Is there a complete gap above band 1 of a centred rectangular lattice with plane group c2mm?

An atom in the infinite continuum has H = −∇² + V with

V = −1.5 cos x cos y + 0.8 cos 2y − 0.5 cos 2x.

The coordinates are the phases bᵢ·r of the conventional cell's reciprocal basis, so ∇² = ∂x² + 0.75∂y², with energies in units of ħ²b₁²/2m. Reciprocal vectors G = (h, j) have integer entries with h + j even, and |G|² = h² + 0.75j². Bound Δ = min E₂(k) − max E₁(k), over the whole Brillouin zone of the primitive cell.

Bounds are rounded outwards (lower ones down, upper ones up), and squared distances are rounded up. Percentages and bounds on Δ come from the printed numbers, unless marked “before rounding” or “by slope”.

Term by term V ≥ −(1.5×1 + 0.8×1 + 0.5×1) = −2.8, and subdividing the cell proves V ≥ v = −1.66. Treated as separate oscillators (uncertified), the wells give no gap above band 1, to the digits shown.

well at (in units of π) | per primitive cell | V | curvatures κ | quanta √(2κ) | lowest level
(0, 0.34) | 2 | −1.65 | 1.87, 2.70 | 1.93, 2.32 | 0.48

Symmetry and time reversal leave 1/4 of the zone, a quadrilateral with corners Γ = (0, 0), (0, 1), (7/8, 0) and (1/8, 1), where |k|² ≤ 49/64. Plane waves up to a cutoff give upper bounds. On the rest H(k) ≥ d(G) = (|G| − |k|max)² − 1.66. If every d exceeds 1, subtracting Σ V|G⟩⟨G|V/(d − 1) over them (Schur) gives a lower matrix, whose levels below 1 are lower bounds at every k. Where a coarse search puts the edges, the two matrices give:

G² up to | waves | least d | E₁ at (0, 1) | E₂ at (0, 1)
4 | 9 | (√7 − 0.875)² − 1.66 ≈ 1.5 | [−0.409, 0.121] | [0.040, 0.284]
12 | 23 | (√15.75 − 0.875)² − 1.66 ≈ 7.9 | [0.07348, 0.07421] | [0.21270, 0.21357]
27 | 47 | (√27.75 − 0.875)² − 1.66 ≈ 17.6 | [0.073781, 0.073783] | [0.212985, 0.212987]

With 47 waves, the symmetry points and corners show that Δ ≤ 0.213 − 0.073 = 0.14:

k | levels for V = 0 | E₁ | E₂
Γ | 0, 7/4 (×4) | [−0.365, −0.364] | [0.910, 0.911]
(1/2, 1/2) | 7/16 (×2) | [−0.160, −0.159] | [0.330, 0.331]
(0, 1) | 3/4 (×2) | [0.073, 0.074] | [0.212, 0.213]
(7/8, 0) | 0.77 (×3) | [0.048, 0.049] | [0.227, 0.228]

In between, use that H(k) − |k|² is affine in k. Cut the domain into six cells and freeze the lowest state of each centre. Its energy is at least E₁ and convex in k, so the corners prove E₁ ≤ 0.188, as the worst cell keeps the better bound that the same test gave on a larger cell, from which it was cut:

corners | top Ritz value there | bound kept from a larger cell
Γ, (0, 1), (1/16, 1/2) | −0.306, 0.231, −0.222 | 0.188 on Γ, (0, 1), (1/8, 1)
Γ, (7/16, 0), (1/2, 1/2) | −0.322, −0.214, −0.025 | –
Γ, (1/2, 1/2), (1/16, 1/2) | −0.321, −0.026, −0.213 | –
(1/16, 1/2), (0, 1), (1/8, 1) | −0.152, 0.131, 0.124 | –
(1/16, 1/2), (1/2, 1/2), (1/8, 1) | −0.155, −0.106, 0.145 | –
(7/16, 0), (7/8, 0), (1/2, 1/2) | −0.158, 0.139, −0.100 | –

For E₂, cut the domain afresh, and in each cell add to the lower matrix a large multiple of the projector on the centre's lowest state. That has rank one, so the least eigenvalue μ is still at most E₂. For any point c, μ − |k − c|² is concave in k, so its least value at the corners bounds the whole cell. With rounded entries this gives E₂ ≥ 0.138, as the worst cell keeps the better bound that the same test gave on a larger cell, from which it was cut:

corners | μ there | c | squared distance to c | least difference | bound kept from a larger cell
Γ, (0, 1), (1/16, 1/2) | 0.873, 0.136, 0.565 | (0, 0.99) | 0.736, 0.001, 0.184 | 0.135 | 0.138 on Γ, (0, 1), (1/8, 1)
Γ, (1/2, 1/2), (1/16, 1/2) | 0.891, 0.224, 0.564 | (1/2, 1/2) | 0.438, 0, 0.192 | 0.224 | –
Γ, (7/8, 0), (1/2, 1/2) | 0.895, 0.224, 0.243 | (0.7, 0.24) | 0.534, 0.074, 0.091 | 0.150 | –
(1/16, 1/2), (0, 1), (1/8, 1) | 0.504, 0.169, 0.171 | (0.05, 1) | 0.188, 0.003, 0.006 | 0.165 | –
(1/16, 1/2), (5/16, 3/4), (1/8, 1) | 0.515, 0.296, 0.166 | (1/8, 1) | 0.192, 0.083, 0 | 0.166 | –
(1/16, 1/2), (1/2, 1/2), (5/16, 3/4) | 0.535, 0.307, 0.288 | (0.38, 0.65) | 0.118, 0.032, 0.013 | 0.275 | –

Conversely, E₁ ≥ 0.0737813 at (0, 1) and E₂ ≤ 0.2129864 there too, so Δ ≤ 0.1392051. The slack is the distance to that, as a share of its size. Now bisect the worst cell repeatedly, each half keeping its parent's bound if that is better. Here the corner values and distances aren't rounded. For comparison, the last column uses only that √(E + 1.66) has slope at most 1 in k, with at least as many cells.

cells | max E₁ ≤ | min E₂ ≥ | Δ ≥ | slack | time | Δ ≥, by slope
2 + 2 | 0.255 | −0.153 | −0.408 | 393% | 12 ms | −2.589
6 + 6 | 0.188 | 0.138 | −0.050 | 136% | 55 ms | −1.534
24 + 24 | 0.092 | 0.197 | 0.105 | 25% | 0.2 s | −0.491
100 + 100 | 0.0737822 | 0.2129851 | 0.1392029 | 0.0016% | 1.1 s | −0.025

So 0.1392029 ≤ Δ ≤ 0.1392051, and the gap is complete. Before rounding, the cutoff's uncertainty in the two levels behind the upper bound makes up nearly all of this interval. Discarding the cells whose bounds rule them out puts the maximum within 0.0011 of (0, 1) and the minimum within 0.002 of (0, 1), up to symmetry.

The same proof at other depths gives:

V scaled by | max E₁ | min E₂ | Δ
0.25 | [0.652, 0.653] | [0.499, 0.500] | [−0.154, −0.152]
0.5 | [0.508, 0.509] | [0.497, 0.499] | [−0.012, −0.009]
0.75 | [0.297, 0.298] | [0.371, 0.372] | [0.073, 0.075]
1 | [0.0737813, 0.0737822] | [0.2129851, 0.2129864] | [0.1392029, 0.1392051]

The gap opens between 0.5 and 0.75 times this depth.